The hyperfine ground state of a donor with 97 nuclei

A spin 1/2, S₁, has H = Σ A S₁·I (model values, MHz) with 1 × ³¹P (I = 1/2, A = 60), 6 × ²⁹Si (I = 1/2, A = 50), 6 × ²⁹Si (I = 1/2, A = 30), 12 × ²⁹Si (I = 1/2, A = 12), 24 × ²⁹Si (I = 1/2, A = 5), 24 × ²⁹Si (I = 1/2, A = 3) and 24 × ²⁹Si (I = 1/2, A = 1). Bound the lowest energy E₀.

Bounds are rounded outwards (lower ones down, upper ones up), term by term in the sums for δ. Errors come from the printed bounds.

E₀ is at least the sum of the minima of H's parts, and for spins a ≤ b a dot product lies between −a(b+1) and ab. Nucleus by nucleus, E₀ ≥ −60×(1/2)×(1/2 + 1) − 6×50×(1/2)×(1/2 + 1) − 6×30×(1/2)×(1/2 + 1) − 12×12×(1/2)×(1/2 + 1) − 24×5×(1/2)×(1/2 + 1) − 24×3×(1/2)×(1/2 + 1) − 24×1×(1/2)×(1/2 + 1) = −675.

Call the groups' total spins S₂ to S₈. A star of bonds has no sign problem, so by Perron–Frobenius the ground state has each at its largest size, K = 1/2 for S₂, 6×1/2 = 3 for S₃, 6×1/2 = 3 for S₄, 12×1/2 = 6 for S₅, 24×1/2 = 12 for S₆, 24×1/2 = 12 for S₇ and 24×1/2 = 12 for S₈. Lieb–Mattis gives its total spin, S = |1/2 + 3 + 3 + 6 + 12 + 12 + 12 − 1/2| = 48. The collinear state gives E₀ ≤ −(1/2)×(60×1/2 + 50×3 + 30×3 + 12×6 + 5×12 + 3×12 + 1×12) = −225, and group by group E₀ ≥ −60×(1/2)×(1/2 + 1) − 50×(1/2)×(3 + 1) − 30×(1/2)×(3 + 1) − 12×(1/2)×(6 + 1) − 5×(1/2)×(12 + 1) − 3×(1/2)×(12 + 1) − 1×(1/2)×(12 + 1) = −305.5.

Slice the couplings into nested layers, each with one coupling to a sum of spins S(…):
  10 S₁·S₂ ≥ −10×(1/2)×(1/2 + 1) = −7.5
  20 S₁·S(2,3) ≥ −20×(1/2)×(7/2 + 1) = −45
  18 S₁·S(2,3,4) ≥ −18×(1/2)×(13/2 + 1) = −67.5
  7 S₁·S(2,3,4,5) ≥ −7×(1/2)×(25/2 + 1) = −47.25
  2 S₁·S(2…6) ≥ −2×(1/2)×(49/2 + 1) = −25.5
  2 S₁·S(2…7) ≥ −2×(1/2)×(73/2 + 1) = −37.5
  S₁·S(2…8) ≥ −1×(1/2)×(97/2 + 1) = −24.75
So E₀ ≥ −255.

For spin 1/2 and A > 0 the ground state has every group up and the central spin down, mixed with single flip-flops. Its energy is −ΣAK/2 − δ, where the secular equation reads δ = Σ A²K/(2ΣAK + 2δ − A). Here 2ΣAK = 900 and A²K = 60²×1/2 = 1800, 50²×3 = 7500, 30²×3 = 2700, 12²×6 = 864, 5²×12 = 300, 3²×12 = 108, 1²×12 = 12. The right side falls with δ, so upper and lower bounds alternate, starting from half the largest A:
  δ ≤ 30 gives δ ≥ 1800/900 + 7500/910 + 2700/930 + 864/948 + 300/955 + 108/957 + 12/959 ≥ 2 + 8.24 + 2.9 + 0.91 + 0.31 + 0.11 + 0.01 = 14.48
  δ ≥ 14.48 gives δ ≤ 1800/868.96 + 7500/878.96 + 2700/898.96 + 864/916.96 + 300/923.96 + 108/925.96 + 12/927.96 ≤ 2.08 + 8.54 + 3.01 + 0.95 + 0.33 + 0.12 + 0.02 = 15.05
  δ ≤ 15.05 gives δ ≥ 1800/870.1 + 7500/880.1 + 2700/900.1 + 864/918.1 + 300/925.1 + 108/927.1 + 12/929.1 ≥ 2.068 + 8.521 + 2.999 + 0.941 + 0.324 + 0.116 + 0.012 = 14.981
  δ ≥ 14.981 gives δ ≤ 1800/869.962 + 7500/879.962 + 2700/899.962 + 864/917.962 + 300/924.962 + 108/926.962 + 12/928.962 ≤ 2.07 + 8.524 + 3.001 + 0.942 + 0.325 + 0.117 + 0.013 = 14.992
So E₀ ≥ −(900/4 + 14.992) = −239.992, and E₀ ≤ −239.981.

From above, couple spins of sizes a and b to c (a ⊗ b → c), step by step. In a coupled state Sᵢ acts as gᵢS(X) (projection theorem), with g = 1 at first. Joining X to Y adds the energy G times the product S(X)·S(Y), where G = Σ A gᵢgⱼ over the bonds between them:
  Align S(2,3,4,5) to 25/2: g = 1/25 for spin 1/2, 6/25 for spin 3 and 12/25 for spin 6.
  Align S(6,7,8) to 36: g = 1/3.
  S₁ with S(2,3,4,5), 1/2 ⊗ 25/2 → 12: product (156 − 0.75 − 168.75)/2 = −6.75, G = 60×(1/25) + 50×(6/25) + 30×(6/25) + 12×(12/25) = 27.36, energy −184.68; g scales by (0.75 − 6.75)/156 = −1/26 and 27/26.
  S(1…5) with S(6,7,8), 12 ⊗ 36 → 48: product (2352 − 156 − 1332)/2 = 432, G = 5×(−1/26)×(1/3) + 3×(−1/26)×(1/3) + 1×(−1/26)×(1/3) = −3/26, energy −648/13.
So E₀ ≤ −184.68 − 648/13 < −234.52, with S = 48.

Diagonalizing 8 states certifies −239.9871 ≤ E₀ ≤ −239.9870 MHz. Measured from the upper end, and relative to the 14.987 that it gains below the collinear state, the errors are 2903% for nuclei, 437% for groups, 100% for layers, 0.033% for δ's lower bound on E₀ and 36% for the coupled state. At total Sᶻ = 48, ⟨Sᶻ⟩ ≈ −0.467 for S₁, 0.495 for S₂, 2.981 for S₃, 2.994 for S₄, 5.998 for S₅, 11.999 for S₆, 12.000 for S₇ and 12.000 for S₈.